Binary alloy on the spinel cation lattice, with V₁, V₂, V₄, V₅′, ε_A and ε_B

The infinite spinel cation lattice has sites (1,1,−3), (3,−1,−1) of type A and (0,0,0), (2,2,0), (2,0,2), (0,2,2) of type B, repeated with periods (4,4,0), (4,0,4) and (0,4,4), with metric R² = x² + y² + z². Each site has an occupation n = 0 or 1, and H = Σ V nᵢnⱼ, counting each pair once, with couplings labelled by symmetry class. A solute atom also costs ε_A on type A and ε_B on type B. A solute atom has n = 1, and a host atom n = 0.

class | R² | example | pairs per site
1 | 8 | (0,0,0) to (2,2,0), B–B | 2
2 | 11 | (−3,1,1) to (0,0,0), A–B | 4
4 | 24 | (0,0,0) to (4,−2,2), B–B | 4
5′ | 27 | (3,3,3) to (0,0,0), A–B, Δz = ±3 | 4/3

Bound the least energy per site E₀ at each concentration θ from 0 to 1, for (V₁, V₂, V₄, V₅′, ε_A, ε_B) = (8, 4, 1, 2, 0, 1), (4, 1, −1, 1, 0, 4) and (6, 3, −1, 1, 1, 0).

With spatial averages θ = ⟨n⟩ and P = ⟨nᵢnⱼ⟩, the energy per site is E = 2V₁P₁ + 4V₂P₂ + 4V₄P₄ + (4/3)V₅′P₅′ + (1/3)ε_A θ_A + (2/3)ε_B θ_B. An inequality that holds in every state of a small cluster can be averaged over all the cluster's symmetry images. That makes it a linear constraint on these moments in any configuration, periodic or not. Below, a, b, c, … are the values on a cluster's sites, in order, and brackets give the classes of their pairs. Coexisting domains of two structures attain the chord between their points (θ, E). Kanamori's method proves a chord to be E₀ by writing E minus the chord as a sum of nonnegative terms. Overall θ = (θ_A + 2θ_B)/3.

For (8, 4, 1, 2, 0, 1), E = (2/3)θ_B + 16P₁ + 16P₂ + 4P₄ + (8/3)P₅′. A search of periodic cells suggests these structures, with moments (θ_A, θ_B, P₁, P₂, P₄, P₅′):
I: the pure host; (0, 0, 0, 0, 0, 0); θ = 0, E = 0
II: solute atoms on type A and host atoms on type B; (1, 0, 0, 0, 0, 0); θ = 1/3, E = 0
III: solute atoms only where x − y + z ≡ 3, 4, 5 mod 8 (6-site cell, space group R-3m); (1, 1/4, 0, 1/4, 0, 1/4); θ = 1/2, E = 29/6
IV: host atoms only where x ≡ 2 mod 4 (6-site cell, space group Imma); (1, 1/2, 1/6, 1/2, 1/6, 1/2); θ = 2/3, E = 13
V: host atoms only where x − y − z ≡ 4 mod 8 (6-site cell, space group R-3m); (1, 3/4, 1/2, 3/4, 1/2, 3/4); θ = 5/6, E = 49/2
VI: the pure solute; (1, 1, 1, 1, 1, 1); θ = 1, E = 118/3

Chord I–II is exact, as E = (2/3)θ_B + 16P₁ + 16P₂ + 4P₄ + (8/3)P₅′ ≥ 0.
On the triangle a (0,0,0), b (2,2,0), c (−1,−1,3) [types BBA; ab in class 1; ac in 2; bc in 5′], the integer N = a+b+c has ⟨N⟩ = θ_A + 2θ_B and ⟨N²⟩ = θ_A + 2θ_B + 2P₁ + 2P₂ + 2P₅′, so (N−1)(N−2) ≥ 0 gives L₁ = 1 − θ_A − 2θ_B + P₁ + P₂ + P₅′ ≥ 0.
On the triangle a (0,0,0), b (−3,1,1), c (0,2,2) [types BAB; ac in 1; ab, bc in 2], (a+b+c−1)(a+b+c−2) ≥ 0 gives L₂ = 1 − θ_A − 2θ_B + P₁ + 2P₂ ≥ 0.
Chord II–III is exact, as E − (29θ − 29/3) = (8/3)L₁ + (20/3)L₂ + (1/3)(1 − θ_A) + (20/3)P₁ + 4P₄ ≥ 0.
On (0,0,0), (3,3,3) [types BA; in class 5′], L₃ = ⟨(1−a)(1−b)⟩ = 1 − θ_A − θ_B + P₅′ ≥ 0.
On (0,0,0), (−3,1,1) [types BA; in class 2], L₄ = ⟨(1−a)(1−b)⟩ = 1 − θ_A − θ_B + P₂ ≥ 0.
On the tetrahedron a (−2,−2,0), b (0,0,0), c (2,0,2), d (0,2,2) [types BBBB; ab, bc, bd, cd in 1; ac, ad in 4], N = a+b+c+d has ⟨N⟩ = 4θ_B and ⟨N²⟩ = 4θ_B + 8P₁ + 4P₄, so (N−1)(N−2) ≥ 0 gives L₅ = 1 − 4θ_B + 4P₁ + 2P₄ ≥ 0.
On a (3,−1,−1), b (0,0,0), c (2,2,0), d (2,0,2), e (0,2,2) [types ABBBB; bc, bd, be, cd, ce, de in 1; ab, ac, ad in 2; ae in 5′], N = a+b+c+d+e has ⟨N⟩ = θ_A + 4θ_B and ⟨N²⟩ = θ_A + 4θ_B + 12P₁ + 6P₂ + 2P₅′, so (N−2)(N−3) ≥ 0 gives L₆ = 3 − 2θ_A − 8θ_B + 6P₁ + 3P₂ + P₅′ ≥ 0.
Chord III–IV is exact, as E − (49θ − 59/3) = (4/3)L₃ + 12L₄ + 2L₅ + (4/3)L₆ + (1/3)(1 − θ_A) ≥ 0.
On the sites of L₅, N = a+b+c+d has ⟨N⟩ = 4θ_B and ⟨N²⟩ = 4θ_B + 8P₁ + 4P₄, so (N−2)(N−3) ≥ 0 gives L₇ = 3 − 8θ_B + 4P₁ + 2P₄ ≥ 0.
On the regular tetrahedron a (0,0,0), b (2,2,0), c (2,0,2), d (0,2,2) [types BBBB; all pairs in class 1], N = a+b+c+d has ⟨N⟩ = 4θ_B and ⟨N²⟩ = 4θ_B + 12P₁, so (N−2)(N−3) ≥ 0 gives L₈ = 3 − 8θ_B + 6P₁ ≥ 0.
Chord IV–V is exact, as E − (69θ − 33) = (8/3)L₃ + 16L₄ + 2L₇ + (4/3)L₈ + (13/3)(1 − θ_A) ≥ 0.
On (0,0,0), (4,−2,2) [types BB; in class 4], L₉ = ⟨(1−a)(1−b)⟩ = 1 − 2θ_B + P₄ ≥ 0.
On (0,0,0), (2,2,0) [types BB; in class 1], L₁₀ = ⟨(1−a)(1−b)⟩ = 1 − 2θ_B + P₁ ≥ 0.
Chord V–VI is exact, as E − (89θ − 149/3) = (8/3)L₃ + 16L₄ + 4L₉ + 16L₁₀ + 11(1 − θ_A) ≥ 0.

The formation energies E − (118/3)θ are −118/9 (II), −89/6 (III), −119/9 (IV) and −149/18 (V). A linear program at fixed θ also bounds E₀, starting from the range that the one-site moments leave each term alone (Fréchet's inequalities). The table gives its bound at the θ of II, III, IV and V as larger clusters are admitted, and the worst gap there, relative to the 31/6 by which III beats a random arrangement with the same θ, which has E = 10.

θ | 1/3 | 1/2 | 2/3 | 5/6 | gap
each term alone (Fréchet) | 0 | 1/3 | 29/3 | 49/2 | 87%
plus L on ≤ 3 sites | 0 | 29/6 | 29/3 | 49/2 | 65%
plus L on ≤ 4 sites | 0 | 29/6 | 13 | 49/2 | 0
plus L on ≤ 5 sites | 0 | 29/6 | 13 | 49/2 | 0

For (4, 1, −1, 1, 0, 4), E = (8/3)θ_B + 8P₁ + 4P₂ − 4P₄ + (4/3)P₅′. The candidates are:
I: θ = 0, E = 0
II: θ = 1/3, E = 0
VII: solute atoms only at (4,2,−2), (3,−1,−1), (−1,3,−1), (0,0,0), (5,1,1), (1,5,1), (−2,4,2), (−1,−1,3), (3,3,3), (2,−2,4), (1,1,5), (5,5,5), with periods (8,0,0), (0,8,0), (0,0,8) (24-site cell, space group P4₃32); (1, 1/4, 0, 1/4, 1/8, 1/4); θ = 1/2, E = 3/2
VIII: host atoms only where 2x + y ≡ 0, 6 mod 8 (12-site cell, space group P4₁22); (1, 1/2, 1/6, 1/2, 1/3, 1/2); θ = 2/3, E = 4
IX: host atoms only at (2,4,−2), (0,0,0), (4,−2,2), (−2,2,4), with periods (8,0,0), (0,8,0), (0,0,8) (24-site cell, space group P4₁32); (1, 3/4, 1/2, 3/4, 5/8, 3/4); θ = 5/6, E = 15/2
VI: θ = 1, E = 12

On (0,0,0), (2,2,0), (4,−2,2) [types BBB; ab in 1; ac, bc in 4], (a+b−c)(a+b−c−1) ≥ 0 gives L₁₁ = θ_B + P₁ − 2P₄ ≥ 0.
Chord I–II is exact, as E = 2L₁₁ + (2/3)θ_B + 6P₁ + 4P₂ + (4/3)P₅′ ≥ 0.
Chord II–VII is exact, as E − (9θ − 3) = (4/3)L₁ + (4/3)L₂ + 2L₁₁ + (1/3)(1 − θ_A) + (10/3)P₁ ≥ 0.
Chord VII–VIII is exact, as E − (15θ − 6) = (1/3)L₃ + L₄ + L₆ + 2L₁₁ + (5/3)(1 − θ_A) ≥ 0.
Chord VIII–IX is exact, as E − (21θ − 10) = (4/3)L₃ + 4L₄ + L₈ + 2L₁₁ + (5/3)(1 − θ_A) ≥ 0.
Chord IX–VI is exact, as E − (27θ − 15) = (4/3)L₃ + 4L₄ + 6L₁₀ + 2L₁₁ + (11/3)(1 − θ_A) ≥ 0.
The formation energies E − 12θ are −4 (II), −9/2 (VII), −4 (VIII) and −5/2 (IX). At θ = 1/2 the linear program's bound, with Fréchet's inequalities always kept, drops from 3/2 to 1 without L₁₁. No other single L matters there.

For (6, 3, −1, 1, 1, 0), E = (1/3)θ_A + 12P₁ + 12P₂ − 4P₄ + (4/3)P₅′. The candidates are:
I: θ = 0, E = 0
X: solute atoms only at (2,4,−2), (0,0,0), (4,−2,2), (−2,2,4), with periods (8,0,0), (0,8,0), (0,0,8) (24-site cell, space group P4₁32); (0, 1/4, 0, 0, 1/8, 0); θ = 1/6, E = −1/2
II: θ = 1/3, E = 1/3
VII: θ = 1/2, E = 19/6
VIII: θ = 2/3, E = 23/3
IX: θ = 5/6, E = 83/6
VI: θ = 1, E = 65/3

Chord I–X is exact, as E + 3θ = 2L₁₁ + (4/3)θ_A + 10P₁ + 12P₂ + (4/3)P₅′ ≥ 0.
On the sites of L₆, N = a+b+c+d+e has ⟨N⟩ = θ_A + 4θ_B and ⟨N²⟩ = θ_A + 4θ_B + 12P₁ + 6P₂ + 2P₅′, so (N−1)(N−2) ≥ 0 gives L₁₂ = 1 − θ_A − 4θ_B + 6P₁ + 3P₂ + P₅′ ≥ 0.
Chord X–II is exact, as E − (5θ − 4/3) = 2L₁₁ + (4/3)L₁₂ + 2P₁ + 8P₂ ≥ 0.
On the tetrahedron a (3,−1,−1), b (0,0,0), c (2,2,0), d (2,0,2) [types ABBB; bc, bd, cd in 1; ab, ac, ad in 2], N = a+b+c+d has ⟨N⟩ = θ_A + 3θ_B and ⟨N²⟩ = θ_A + 3θ_B + 6P₁ + 6P₂, so (N−1)(N−2) ≥ 0 gives L₁₃ = 1 − θ_A − 3θ_B + 3P₁ + 3P₂ ≥ 0.
On the sites of L₆, N = 2a+b+c+d+e has ⟨N⟩ = 2θ_A + 4θ_B and ⟨N²⟩ = 4θ_A + 4θ_B + 12P₁ + 12P₂ + 4P₅′, so (N−2)(N−3) ≥ 0 gives L₁₄ = 3 − 3θ_A − 8θ_B + 6P₁ + 6P₂ + 2P₅′ ≥ 0.
Chord II–VII is exact, as E − (17θ − 16/3) = 2L₂ + 2L₁₁ + (4/3)L₁₃ + (2/3)L₁₄ ≥ 0.
On the sites of L₃, L₁₅ = ⟨a(1−b)⟩ = θ_B − P₅′ ≥ 0.
On a (3,−1,−1), b (−1,3,−1), c (0,0,0), d (2,2,0), e (2,0,2), f (0,2,2) [types AABBBB], add these lines, whose means follow the arrows:
  −5(a + b) → −10θ_A
  −6(c + d + e + f) → −24θ_B
  2(cd + ce + cf + de + df + ef) → 12P₁
  3(ae + bf) + 2(ac + ad + bc + bd) → 14P₂
  af + be → 2P₅′
Over 2⁶ states the least sum is −12, so L₁₆ = 6 − 5θ_A − 12θ_B + 6P₁ + 7P₂ + P₅′ ≥ 0.
Chord VII–VIII is exact, as E − (27θ − 31/3) = (1/3)L₄ + 2L₁₁ + (1/3)L₁₅ + (5/3)L₁₆ ≥ 0.
On the sites of L₆, N = a+b+c+d+e has ⟨N⟩ = θ_A + 4θ_B and ⟨N²⟩ = θ_A + 4θ_B + 12P₁ + 6P₂ + 2P₅′, so (N−3)(N−4) ≥ 0 gives L₁₇ = 6 − 3θ_A − 12θ_B + 6P₁ + 3P₂ + P₅′ ≥ 0.
Chord VIII–IX is exact, as E − (37θ − 17) = 7L₄ + 2L₁₁ + (1/3)L₁₅ + (5/3)L₁₇ ≥ 0.
Chord IX–VI is exact, as E − (47θ − 76/3) = (4/3)L₃ + 12L₄ + 10L₁₀ + 2L₁₁ + 2(1 − θ_A) ≥ 0.
The formation energies E − (65/3)θ are −37/9 (X), −62/9 (II), −23/3 (VII), −61/9 (VIII) and −38/9 (IX). At θ = 1/2 the linear program's bound drops from 19/6 to 8/3 without L₁₁. No other single L matters there.

The searches whose results were kept took 1 s.